16 free fermions in a polyomino of 13 squares

· · · A B C
· D E F G ·
H I · J K ·
L · · · · ·
M · · · · ·

A to M are unit squares. Spinless fermions fill the lowest 16 levels λₙ of the continuum −∇² in their union, which has hard walls. Bound each level and the total energy. Which level is sin πx sin πy?

Bounds are rounded outwards (lower ones down, upper ones up). Gaps and percentages come from the printed bounds.

With area 13, the Li–Yau bound on the sum is 2π×16²/13 ≥ 123.7. Cutting the region into rectangles, and freeing each side that isn't entirely wall, lowers every level. A rectangle's levels are π² times the sum of (half-waves/length)² along x and y:

piece | size | hard on | levels/π²
ABC | 3×1 | left, right, top | (1/3)² + (1/2)² = 13/36; (2/3)² + (1/2)² = 25/36; 1 + (1/2)² = 5/4; too high: (4/3)² + (1/2)² = 73/36
D, H | 1×1 | left, top | (1/2)² + (1/2)² = 1/2; too high: (1/2)² + (3/2)² = 5/2
E | 1×1 | bottom, top | 0 + 1 = 1; 1 + 1 = 2; too high: 0 + 2² = 4
FGJK | 2×2 | right, bottom | (1/4)² + (1/4)² = 1/8; (1/4)² + (3/4)² = 5/8; (3/4)² + (1/4)² = 5/8; (3/4)² + (3/4)² = 9/8; (1/4)² + (5/4)² = 13/8; (5/4)² + (1/4)² = 13/8; too high: (3/4)² + (5/4)² = 17/8
I | 1×1 | right, bottom | (1/2)² + (1/2)² = 1/2; too high: (1/2)² + (3/2)² = 5/2
LM | 1×2 | left, right, bottom | 1 + (1/4)² = 17/16; 1 + (3/4)² = 25/16; too high: 1 + (5/4)² = 41/16

Hard partitions raise every level:

piece | size | levels/π²
ABFGJK | 2×3 | (1/2)² + (1/3)² = 13/36; (1/2)² + (2/3)² = 25/36; 1 + (1/3)² = 10/9; (1/2)² + 1 = 5/4; 1 + (2/3)² = 13/9; 1 + 1 = 2; (1/2)² + (4/3)² = 73/36; (3/2)² + (1/3)² = 85/36; (3/2)² + (2/3)² = 97/36; too high: 1 + (4/3)² = 25/9
C | 1×1 | 1 + 1 = 2; too high: 1 + 2² = 5
DE, HI | 2×1 | (1/2)² + 1 = 5/4; 1 + 1 = 2; too high: (3/2)² + 1 = 13/4
LM | 1×2 | 1 + (1/2)² = 5/4; 1 + 1 = 2; too high: 1 + (3/2)² = 13/4

Crouzeix–Raviart levels μₙ on triangles of diameter at most h give 1/λₙ ≤ 1/μₙ + (0.1893h)² (Liu). This proves λ₂₀ ≥ 27.7, which lets the Lehmann–Goerisch method turn 19 piecewise polynomial Ritz functions into lower bounds. Level by level, there are four lower bounds and two upper ones:

n | ≥ cut | ≥ enclosing 6×5 box | ≥ Liu | ≥ Lehmann | ≤ Ritz | ≤ partitioned
1 | 1.23 | 0.66 | 3.18 | 3.21069 | 3.21071 | 3.57
2 | 3.56 | 1.49 | 6.50 | 6.56566 | 6.56568 | 6.86
3 | 4.93 | 1.85 | 7.94 | 8.12138 | 8.12146 | 10.97
4 | 4.93 | 2.67 | 8.62 | 8.77625 | 8.77632 | 12.34
5 | 4.93 | 2.86 | 10.00 | 10.16086 | 10.16092 | 12.34
6 | 6.16 | 3.82 | 11.47 | 11.63250 | 11.63255 | 12.34
7 | 6.16 | 4.04 | 11.90 | 12.04061 | 12.04066 | 12.34
8 | 6.85 | 4.64 | 12.34 | 12.51157 | 12.51164 | 14.26
9 | 9.86 | 4.78 | 13.80 | 13.99987 | 13.99993 | 19.74
10 | 10.48 | 5.96 | 15.04 | 15.28181 | 15.28188 | 19.74
11 | 11.10 | 6.02 | 16.13 | 16.40119 | 16.40126 | 19.74
12 | 12.33 | 6.59 | 18.45 | 18.79672 | 18.79679 | 19.74
13 | 15.42 | 7.24 | 19.35 | 19.73919 | 19.73922 | 19.74
14 | 16.03 | 7.41 | 19.53 | 19.86164 | 19.86270 | 20.02
15 | 16.03 | 7.93 | 20.88 | 21.32756 | 21.32825 | 23.31
16 | 19.73 | 8.43 | 23.52 | 24.11979 | 24.12187 | 26.60

Below, bracketing sums the cut and partitioned columns, and the finer Liu row and the last row sum theirs. The other rows are separate runs. Rows with a polynomial degree use Lehmann–Goerisch and Ritz, on meshes that are plain or graded towards the re-entrant corners. Liu's totals are compared with the last upper bound.

method | size | total ≥ | total ≤ | gap/upper | time
bracketing | 7 and 5 pieces | 149 | 254 | 41% | –
Liu, h = 0.50 | 288 edges | 176.9 | – | 21% | 30 ms
Liu, h = 0.13 | 4896 edges | 218.6 | – | 1.8% | 0.4 s
degree 2 | 81 functions | no bound, as Ritz value 19 is 31.87 | 245.4 | – | 5 ms
degree 3 | 199 functions | 206 | 225 | 8.4% | 20 ms
degree 3, graded | 811 functions | 217.3 | 223.1 | 2.6% | 60 ms
degree 5, graded | 4071 functions | 222.5472 | 222.5519 | 0.0021% | 0.2 s

The function sin πx sin πy vanishes on every grid line, so 2π² = 19.739… is an exact level. Only the enclosure of λ₁₃ contains it, so it is that level, and simple. It has 13 nodal domains, which is all that Courant's theorem allows.